Certified bond orders and charges of a C₁₂H₁₂ non-Kekulé diradical with one pentagon in the Hubbard model

The molecule is C₁₂H₁₂, with the SMILES [CH2]C(=C)C=CC1=CC([CH2])=CC1=C. Its 12 carbons, numbered in that order, have one π orbital each, and the 12 bonds are 1–2–3, 4–5–6–7–8–9, 10–11–12, 2–4, 6–11 and 8–10. The Hamiltonian is H = −t Σ hᵢⱼ + U Σ nᵢ↑nᵢ↓, where hᵢⱼ = Σσ (c†ᵢσ cⱼσ + h.c.) hops along a bond. Here t = 1 and U = 4, so energies are in units of t.

Consider the lowest state of this finite lattice model with 12 π electrons and total spin S = Sᶻ = 0, or the equal mixture if there are several. We bound its expectation values of 12 local operators X, such as h₄₅, n₁₀, n₁↑n₁↓ and S₄·S₅. A bond's order is ⟨hᵢⱼ⟩/2.

Bounds are rounded outwards (lower ones down, upper ones up, after a tiny safety margin that can shift even round values). Ratios and percentages come from the printed numbers.

The Hückel levels are −2.313, −1.855, −1.330, −1.076, −0.444, 0 (twice), 0.345, 0.908, 1.756, 1.900 and 2.109, so 12 free electrons leave an open shell, with two in the two orbitals at 0. A Lanczos vector of spin 0 over 853,776 determinants shows that the lowest singlet has ⟨H⟩ ≤ −6.4563, against −5.2266 for the best determinant found, a correlation energy of 1.2297. So that singlet's ⟨X⟩ lies between the least and greatest values over all moments that obey its ceiling on ⟨H⟩, make ⟨A†B⟩ a positive semidefinite matrix, and have ⟨A†Z⟩ = 0 for Z = Σnᵢ − 12 and the total Sᶻ and S⁺. They are also invariant under spin rotations and the symmetry (1↔3). A and B run over 1, cᵢσ, nᵢ, nᵢ↑nᵢ↓, cᵢ↑cᵢ↓ and the spins Sᵢ and the families below, together with adjoints, spin-rotated images and i ↔ j.

level | added | moments | ⟨H⟩ ≥ | room under the ceiling | room/correlation energy | seconds for all X
1 | nᵢ↓cᵢ↑ on the 12 atoms | 580 | −7.7617 | 1.3054 | 106% | 8.0
2 | Sᶻᵢcⱼ↑ + S⁻ᵢcⱼ↓ on the 12 bonds | 1189 | −7.0023 | 0.5460 | 44% | 35
3 | c†ᵢσ cⱼσ′ and cᵢσ cⱼσ′ on the 12 bonds | 1836 | −6.9215 | 0.4652 | 38% | 110
4 | stationarity conditions, ⟨[H, A†B]⟩ = 0, true of any eigenstate, for A and B of the form cᵢ↑ or nᵢ↓cᵢ↑ | 1974 | −6.8898 | 0.4335 | 35% | 160

Each end of each interval on ⟨X⟩ has its own verified certificate.

X | level 1 | level 2 | level 3 | level 4 | symmetry-averaged trial state
h₁₂ | [−0.04, 1.42] | [0.32, 1.36] | [0.369, 1.329] | [0.507, 1.151] | 0.980
h₂₄ | [−0.64, 1.88] | [−0.14, 1.63] | [−0.047, 1.582] | [0.098, 1.370] | 0.681
h₄₅ | [−0.58, 1.99] | [0.09, 1.84] | [0.192, 1.808] | [0.290, 1.496] | 1.199
h₅₆ | [−0.63, 1.92] | [−0.11, 1.69] | [−0.021, 1.642] | [0.109, 1.432] | 0.758
h₆,₁₁ | [−0.65, 1.82] | [−0.21, 1.54] | [−0.130, 1.482] | [0.029, 1.306] | 0.549
h₄₅ − h₆,₁₁ | [−1.68, 2.14] | [−0.88, 1.65] | [−0.770, 1.559] | [−0.523, 1.269] | 0.650
n₁₀ | [0.40, 1.61] | [0.64, 1.39] | [0.674, 1.351] | [0.794, 1.215] | 1.010
n₁₂ | [0.39, 1.59] | [0.63, 1.34] | [0.664, 1.304] | [0.789, 1.191] | 0.992
n₁↑n₁↓ | [−0.01, 0.34] | [−0.01, 0.22] | [0.000, 0.206] | [0.020, 0.158] | 0.056
n₆↑n₆↓ | [−0.01, 0.61] | [0.00, 0.42] | [0.002, 0.390] | [0.037, 0.287] | 0.121
S₄·S₅ | [−0.75, 0.75] | [−0.71, 0.19] | [−0.688, 0.142] | [−0.619, 0.108] | −0.453
S₆·S₁₁ | [−0.73, 0.73] | [−0.58, 0.21] | [−0.538, 0.190] | [−0.495, 0.175] | −0.073

No level proves that bond 4–5 has a higher order than 6–11, as in the trial state. Subtracting level 4's intervals of h₄₅ and h₆,₁₁ would give [−1.016, 1.467], 1.39 times as wide as bounding the difference itself. Stationarity narrows the intervals by 8% for S₆·S₁₁ up to 38% for n₁₀.

A worse trial state raises the ceiling. At level 3 the interval for h₆,₁₁ then grows like this:

ceiling raised by | room | interval | width/√room
0 | 0.4652 | [−0.130, 1.482] | 2.4
0.5 | 0.9652 | [−0.467, 1.747] | 2.3
1 | 1.4652 | [−0.732, 1.889] | 2.2
7 | 7.4652 | [−2.001, 2.001] | 1.5

From the first row to the third, the width goes as the room to the power 0.42.